Ground-state energy of a 3:1:1 mixture of point ions with Z = 1, 4 and 20 in 2 dimensions

Classical point ions of the species P, Q and R, with charges Z = 1, 4 and 20, fill a plane in the proportions 3:1:1. The pair energy is Z_i Z_j/r. A rigid background of charge density −1 neutralizes them, so a formula unit takes the area 27. Bound E₀, the infimum of the energy per formula unit P₃QR over all periodic arrangements, with any cell.

Bounds are rounded outwards (lower ones down, upper ones up). Gaps and other differences come from the printed bounds.

Write 1/r = ∫ exp(−τr²) dτ/√(πτ). Each Gaussian is nonnegative and so is its transform, so it contributes at least the larger of 0 and ½[27π/τ − 419], from the mean density and ΣZ² = 419, before the background removes the first term. They cross at τ = (27/419)π. Integrating gives Onsager's smearing bound, E₀ ≥ −2 × 419 × √(27/419) ≥ −212.8.

Neutral crystals can coexist as thick slabs, and their energies add. The table gives Ewald energies per particle. It has the pure crystals and the best compounds tried (overall or for this composition), whose free parameters are tuned within a range.
formula | structure type | if unmixed | change | value, at most
P | triangular | – | – | −1.96051
Q | triangular | – | – | −15.68412
R | triangular | – | – | −175.35386
P₂Q | double rows (b/a = 2.63) | −6.53505 | −0.042 | −6.57680
P₂R | centred honeycomb | −59.75829 | −0.43 | −60.19156
P₂R | double rows (b/a = 2) | −59.75829 | −0.40 | −60.16262
Q₂R | double rows (b/a = 2.52) | −68.90737 | −0.50 | −69.41076
P₄R | squares in squares | −36.63918 | −0.43 | −37.07096
Q₄R | squares in squares | −47.61807 | −0.38 | −47.99370
P₆R | triangles in triangles | −26.73099 | −0.44 | −27.16822
The lowest combination with the right composition is (1/2) Q₂R + (1/2) P₆R, with E ≤ −199.204. Here Q₂R is c2mm with a = 4.712 and b/a = 2.522, Q at (0, 0.286), R at (0, 0). Here P₆R is p6mm with a = 5.479, R at (0, 0), P at (0.416, 0.832).

More generally, replace each pair energy by a smooth h_ij(r) that is no larger. If the matrix of Fourier transforms ĥ_ij(k) is positive semidefinite, the sum of h over all pairs and self-pairs is a sum of squares over k, so keeping k = 0 alone gives E₀ ≥ [Σ n_i n_j ∫(h_ij − v_ij)/27 − Σ n_i h_ii(0)]/2, where n = 3, 1, 1 and v_ij is the true pair energy. A semidefinite program takes h_ij as a Gaussian-smoothed pair energy plus a polynomial in r² times a Gaussian, and interval arithmetic verifies it. Its dual is the relaxed optimum, a set of neighbour shells (uncertified, and counted only above 0.02 neighbours) that no crystal need have. The table has the nearest shell of the pairs with R. Gaps are relative to the size of the upper bound.
method | R around P | R around Q | R around R | lower bound | gap | seconds (per Gaussian width)
Gaussians | – | – | – | −212.8 | 6.8% | –
degree 3 | 2.53 at 3.19 | 10.4 at 4.12 | – | −199.997 | 0.40% | 1.2
degree 7 | 2.41 at 2.93 | 3.53 at 3.52 | 3.39 at 5.17 | −199.373 | 0.085% | 2.3
degree 15 | 2.37 at 2.91 | 3.52 at 3.50 | 1.75 at 5.03 | −199.349 | 0.073% | 4.6
degree 25 | 2.37 at 2.91 | 3.52 at 3.50 | 1.74 at 5.03 | −199.349 | 0.073% | 9.0
So −199.349 ≤ E₀ ≤ −199.204. For comparison, Q₂R has 2 Q around Q at 2.51, 1 R around Q at 3.40 and 2 R around R at 4.71; P₆R has 2 P around P at 1.36, 2 R around P at 2.85 and 6 R around R at 5.48.

Do the species mix? For one species with Z = 1 at density 1, the same method proves an energy ε of at least −1.9605158 per particle. By scaling, a fully separated state, whatever its crystals, has E ≥ Σ n Z^(3/2) ε ≥ −196.920, and the pure crystals above give E ≤ −196.919. The combination above is lower, so mixing saves between 2.284 and 2.43 per formula unit.